The ground-state spin of Cr₈ as a cubane with a dangling site on each vertex

All 8 sites are Cr³⁺ (s = 3/2). H = Σ J Sᵢ·Sⱼ over 10 bonds (model values, cm⁻¹):
J = 16 on 1–5, 2–6, 3–7, 4–8
J = 12 on 1–2, 1–3, 1–4, 2–3, 2–4, 3–4
Without diagonalizing, which total spin from 0 to 12 has the least energy E(S)? M is the total Sᶻ.

Bounds are rounded outwards (lower ones down, upper ones up). Differences and the percentage come from the printed bounds.

Lieb–Mattis fails on the loop 1–2–3–1, with its 3 antiferromagnetic bonds. A best collinear state turns 3, 4, 5, 6 down and frustrates 1–2, 3–4, for an energy −306 + 2×54 = −198 and |M| = 0.

S(A) sums the spins on the sites A, and a ⊗ b → c gives the sizes of two spins and of their sum. In a coupled state Sᵢ acts as gᵢS(A) (projection theorem), with g = 1 at first. Joining A to B adds the energy K times the product S(A)·S(B), where K = Σ J gᵢgⱼ over the bonds between them:
  Align S(1,8) to 3: g = 1/2.
  Align S(2,7) to 3: g = 1/2.
  Align S(3,6) to 3: g = 1/2.
  Align S(4,5) to 3: g = 1/2.
  S(1,8) with S(4,5), 3 ⊗ 3 → 0: product (0 − 12 − 12)/2 = −12, K = 12×(1/2)×(1/2) + 2×16×(1/2)×(1/2) = 11, energy −132.
  S(2,7) with S(3,6), 3 ⊗ 3 → 0: product (0 − 12 − 12)/2 = −12, K = 12×(1/2)×(1/2) + 2×16×(1/2)×(1/2) = 11, energy −132.
So min E ≤ −2×132 = −264, with S = 0. A matrix-product state certifies E(0) ≤ −284.37. Any sector with a lower bound above that is out.

Split H − 16M into solvable pieces, whose minima add up to a lower bound. M′ is a piece's own M:
  16 S₁·S₅ − 16M′ is least at 3/2 ⊗ 3/2 → 0: 16×(−3.75) − 16×0 = −60; likewise S₂·S₆, S₃·S₇ and S₄·S₈
  6 S(1,2,3,4)² is least at spin 0: 6×0 = 0
The pieces' fields total 16 on every site. Subtract the squares' s(s+1) terms, 90. The sum is −4×60 − 90 = −330, so at M = S, E(S) ≥ −330 + 16S. That reaches −284.37 at S ≈ 2.85, and excludes S ≥ 3.

A moment bound minimizes ⟨H⟩ requiring only ⟨O†O⟩ ≥ 0 for spin polynomials O of a given degree (at degree 3, scalars and vectors on connected sites), and that S² acts as S(S+1) in the moments used. Optimality adds two facts about a sector's lowest state: ⟨[H, Sᵢ·Sⱼ×Sₖ]⟩ = 0, and ⟨[O, [H, O]]⟩ ≥ 0 for O = Σ c Sᵢ·Sⱼ. Certified bounds on E(S) (costs are for S = 0), with a dash where one wasn't run:
S | multiplets | degree 1 (4 moments, <0.1 s) ≥ | degree 2 (36, <0.1 s) ≥ | + optimality (36, <0.1 s) ≥ | + degree 3 (94, 0.2 s) ≥ | trial ≤
0 | 364 | −330.01 | −287.45 | −287.23 | −284.73 | −284.37
1 | 1000 | −325.97 | −282.45 | −282.00 | −279.62 | −272.95
2 | 1400 | −317.70 | −272.03 | – | – | –
3 | 1505 | −304.77 | −255.46 | – | – | –
The spins not listed are already excluded.

Degree 1 removes none; degree 2 removes S = 1 and 2. E(0) is enclosed to 0.36 cm⁻¹ (0.13% of 284.37). So the ground state has S = 0, as the collinear state suggests. The lowest level of another spin lies between −279.62 + 284.37 = 4.75 and −272.95 + 284.73 = 11.78 cm⁻¹ higher.

Uncertified, symmetrized ⟨Sᵢ·Sⱼ⟩ at S = 0 in the last relaxation (trial state in brackets), for one bond of each symmetry class: −0.86 (−0.85) on 1–2, −3.48 (−3.49) on 1–5.